Free energy of a spin-1/2 Heisenberg cluster on a 2×5 square grid

Quantum spins a, b, c, d, e, f, g, h, i, j of size 1/2 have H = ΣJ S·S′ = a·b + a·f + b·c + b·g + c·d + c·h + d·e + d·i + e·j + f·g + g·h + h·i + i·j. With ħ and Boltzmann's constant 1, bound F = −T ln Z at T = 1/2.

Bounds are rounded outwards (lower ones down, upper ones up), and the gaps between them come from the printed numbers.

There are 2¹⁰ = 1024 states. With X = S(S + 1) = 3/4, the means mₙ of Hⁿ over them are m₁ = 0, m₂ = ΣJ²XX′/3 = (13×(3/4)²)/3 = 39/16 and, with no triangles, m₃ = −ΣJ³XX′/6 = −(13×(3/4)²)/6 = −39/32. Exact integer traces give the next ones as 4245/256, −6375/256, 759051/4096, −4074189/8192.

Adding angular momenta, b·(a + c + g) ≥ −5/4, f·(a + g) ≥ −1, d·(c + e + i) ≥ −5/4, h·(c + g + i) ≥ −5/4 and j·(e + i) ≥ −1, so H ≥ −23/4. Parallel spins give the ceiling 13/4.

Z/1024 is the mean over the spectrum of φ(x) = exp(−2x), whose derivatives alternate in sign. A Gauss, Radau or Lobatto rule replaces the spectrum by a few weighted nodes with the same first K moments. It fixes none, one or both of those two ends as nodes, and the others are the roots of an orthogonal polynomial. By Hermite's remainder it overestimates Z if it has a node at −23/4, and otherwise underestimates it.
K = 2: Radau gives (39/568) φ(−23/4) + (529/568) φ(39/92) ≈ 6778 + 0.4, so F ≥ −7.877.
   Radau gives (13/16) φ(−3/4) + (3/16) φ(13/4) ≈ 3.641 + 0.0003, so F ≤ −4.111.
K = 3: Lobatto gives (13/436) φ(−23/4) + 0.8399 φ(−3/10) + (37/284) φ(13/4) ≈ 2943 + 2 + 0.0002, so F ≥ −7.460.
   Gauss, from the roots of 16x² + 8x − 39, gives 0.42094 φ((−1 − 2√10)/4) + 0.5791 φ((−1 + 2√10)/4) ≈ 16.40 + 0.04, so F ≤ −4.865.
K = 4: Radau, from the roots of 23088x² − 8144x − 47931, gives 0.01095 φ(−23/4) + 0.5329 φ(−1.275) + 0.4561 φ(1.628) ≈ 1081 + 7 + 0.02, so F ≥ −6.962.
   Radau, from the roots of 624x² + 1168x − 879, gives 0.25014 φ(−2.4474) + 0.6823 φ(0.5756) + (321/4754) φ(13/4) ≈ 33.42 + 0.22 + 0.0001, so F ≤ −5.223.
K = 5: Lobatto, from the roots of 677872x² + 659464x − 1137699, gives 0.005664 φ(−23/4) + 0.3539 φ(−1.870) + 0.5895 φ(0.8974) + 0.05090 φ(13/4) ≈ 559.1 + 14.9 + 0.1 + 8×10⁻⁵, so F ≥ −6.643.
   Gauss, from the roots of x³ + 1.3598x² − 6.1230x − 2.0958, gives 0.12202 φ(−3.1113) + 0.60115 φ(−0.3245) + 0.27683 φ(2.076) ≈ 61.50 + 1.15 + 0.004, so F ≤ −5.534.
K = 6: Radau, from the roots of x³ + 0.06414x² − 5.666x + 0.5940, gives 0.003025 φ(−23/4) + 0.2077 φ(−2.463) + 0.5856 φ(0.1052) + 0.2037 φ(2.293) ≈ 298.6 + 28.6 + 0.5 + 0.002, so F ≥ −6.362.
   Radau, from the roots of x³ + 3.27039x² − 2.54677x − 4.78714, gives 0.0638232 φ(−3.60852) + 0.4661 φ(−0.9951) + 0.43481 φ(1.333) + 0.035223 φ(13/4) ≈ 86.96 + 3.41 + 0.03 + 5×10⁻⁵, so F ≤ −5.717.

Twenty traces took 0.7 s. Gaps are relative to −T ln 1024 − F, which is 2.51 at the last row's midpoint, and some odd K are skipped.
K | F ≥ | F ≤ | gap
6 | −6.362 | −5.717 | 26%
7 | −6.177 | −5.836 | 14%
8 | −6.073 | −5.909 | 6.5%
9 | −6.015 | −5.945 | 2.8%
10 | −5.992 | −5.964 | 1.1%
12 | −5.9773 | −5.9738 | 0.14%
14 | −5.97534 | −5.97504 | 0.012%
16 | −5.975173 | −5.975152 | 0.00084%
18 | −5.97516020 | −5.97515919 | 4.0×10⁻⁵%
For the lower bound at K = 6, the bond-by-bond floor −39/4 gives −8.553, and the floor −5.45 from a certified diagonalization gives −6.253.

The susceptibility has χT = tr M²e^(−H/T)/Z, with M = ΣSᶻ. The same rules bound that trace, on the spectrum weighted by M², and it is divided by the opposite bound on Z. The mean of M² over all states is ΣX/3 = 5/2, that of M²H is (2/9)ΣJXX′ = 13/8, and higher powers of H give 213/32, 1069/128, 21085/512, 112293/2048. With K = 12:
T | F ≥ | F ≤ | χT ≥ | χT ≤
2 | −14.515 | −14.514 | 1.766 | 1.767
1 | −8.268 | −8.267 | 1.206 | 1.207
1/2 | −5.978 | −5.973 | 0.539 | 0.548
1/4 | −5.57 | −5.45 | 0.07 | 0.29
1/8 | −5.64 | −5.31 | 0.0005 | 2.23